Weighted clusters for the spin-1 Heisenberg model in a field on the honeycomb lattice, h = 3

Spins 1 sit on the infinite honeycomb lattice. Its 2D cell has two sites (A1, A2), and A2(−1,0) is A2 shifted by (−1,0) cells. Each cell's three bonds are equivalent, with J = 1: A1–A2, A1–A2(−1,0), A1–A2(0,−1).
H = Σ J Sᵢ·Sⱼ − h Σ Sᶻᵢ counts each bond once, with h = 3 and ħ = 1. Bound the ground-state energy per site, e.

Bounds are rounded outwards (lower ones down, upper ones up), and a tiny safety margin can shift even round values. Gaps and percentages come from the printed numbers.

Let c be the mean of ⟨S·S⟩ over the bonds and m that of ⟨Sᶻ⟩ over the sites. Then e = 1.5 c − 3m. Let each bond take the field |J| from each end. One bond has S·S = −2, −1, 1 at total spin 0, 1, 2, and its lowest levels there are −2, −2, −1. Term by term, e ≥ −(3/2) × 2 = −3.0000.

Any state bounds e from above. These repeat a unit along the given cell vectors, perhaps with commuting or disjoint gates on top, so that interval arithmetic can evaluate them on the infinite lattice.
optimized unit | repeated by | e ≤
two unentangled spins | (1,0) (0,1) | −2.25 + 10⁻⁶
two spins with 3 commuting gates exp(−iθSᶻSᶻ), one a bond, in local axes | (1,0) (0,1) | −2.4004
one 10-site cluster | (2,−3) (1,1) | −2.3781
one 10-site cluster joined by two 3-site and two 2-site gates | (2,−3) (1,1) | −2.4291

For Anderson's cluster bound, spread one cell's total couplings, 3 for c and −6 for m, over the matching terms in a cluster, to make an operator W. Averaged over its symmetry copies, ⟨W⟩ = 2e in the ground state, so e ≥ λ/2 for its lowest eigenvalue λ. The weights can be tuned, and other terms added with weights that cancel over equivalent places, since neither changes that average. These are five of 14 clusters tried with tuned weights, each the best trade-off of bound and simplicity in its size range, except IV, picked as a weaker contrast:
I, A1 with its three neighbours: A1, A2, A2(−1,0), A2(0,−1)
II, A1 with two of its three neighbours and two further sites: A1, A2(−1,0), A2(0,−1), A1(1,−1), A1(−1,1)
III, a bond with its four neighbours: A1, A2, A1(1,0), A1(0,1), A2(−1,0), A2(0,−1)
IV, a hexagon: A1, A2, A1(1,0), A2(1,−1), A1(1,−1), A2(0,−1)
V, A1 with its three neighbours and five further sites: A1, A2, A2(−1,0), A2(0,−1), A1(−1,0), A1(0,−1), A2(−1,−1), A1(1,−1), A1(−1,1)

The table has certified lower bounds on e, with the number of free weights in brackets. The gap is from a row's best bound to the best trial state's energy, relative to that energy's magnitude, 2.4291.
cluster | sites | bonds | equal weights | tuned weights | added one- and two-site terms | added three-site terms | gap | seconds
I | 4 | 3 | −3.5001 | −2.6175 (1) | −2.6011 (3) | none free | 7.1% | 0.5
II | 5 | 4 | −2.8520 | −2.6510 (3) | −2.6392 (17) | −2.6391 (45) | 8.6% | 1
III | 6 | 5 | −3.0647 | −2.5435 (2) | −2.5182 (13) | −2.5156 (31) | 3.6% | 3
IV | 6 | 6 | −2.6155 | none free | none free | none free | 7.7% | 0.5
V | 9 | 9 | −2.7927 | −2.5098 (9) | not run | not run | 3.3% | 15
On V, tuned weights close 78% of the gap from −2.7927. The 4 sites of I beat the 5 of II by 0.038.

Number the sites of V from 1 to 9. Each row's terms share its weight evenly.
for | terms | equal weight | mean in a ground state of that W | tuned weight
c | 1–2 | 1/3 | −0.287 | 0.37
c | 1–3, 1–4 | 2/3 | −1.274 | 1.36
c | 3–5, 4–6 | 2/3 | −1.192 | 0.61
c | 3–9, 4–8 | 2/3 | −0.856 | 0.5
c | 5–7, 6–7 | 2/3 | −0.913 | 0.16
m | 1 | −2/3 | 0.335 | −1.84
m | 2 | −2/3 | 0.860 | −0.32
m | 3, 4 | −4/3 | −0.111 | −2.57
m | 5, 6 | −4/3 | 0.532 | −0.71
m | 7 | −2/3 | 0.269 | −0.14
m | 8, 9 | −4/3 | 0.847 | −0.42
Equal weights let m be −0.111 on site 3 but 0.860 on the equivalent site 2. Tuning gives these two terms the weights −1.3 and −0.32, and both means become 0.423 in a mixture of the tuned W's lowest states. For total Sᶻ = 1, 2, 3, 4, 5, W's lowest levels are −4.8659, −4.9677, −5.0198, −5.0195, −4.9575, and no other sector goes below the least of them. With these rounded weights, interval Cholesky factorization proves W ≥ −5.0198, so e ≥ −2.5099. The table's −2.5098 comes from a separate certificate, with the weights tuned to seven decimals.

The best lower bound is the table's entry for V with tuned weights, whose certificate isn't printed. So −2.5098 ≤ e ≤ −2.4291, which is 0.1791 to 0.2598 below the unentangled state's −2.25. Diagonalizing 10 sites with periods (2,−3) (1,1) gives an uncertified −2.4780.
uncertified mean | optimum of cluster V | best trial state | difference × coefficient in e
c | −0.8264 | −0.7674 | 0.0885
m | 0.4234 | 0.4260 | −0.0078
The last column adds up to 0.0807, which is cluster V's gap.

Retuning cluster III, without added terms, at other values of h gives these bounds, beside its uncertified means:
h | e ≥ | c | m
0 | −2.0001 | −1.33 | 0.00
1 | −2.0399 | −1.28 | 0.12
2 | −2.2171 | −1.14 | 0.25
4 | −3.0289 | −0.53 | 0.56
5 | −3.6808 | −0.05 | 0.72
7 | −5.5001 | 1.00 | 1.00
Used as a trial state at another h, the original ground state has energy e + (−m)(h − 3), which can't be below that row's bound. Since e ≤ −2.4291, h = 4 gives m ≤ (−3.0289 + 2.4291)/(−1) ≤ 0.600 and h = 2 gives m ≥ (−2.2171 + 2.4291)/1 ≥ 0.212.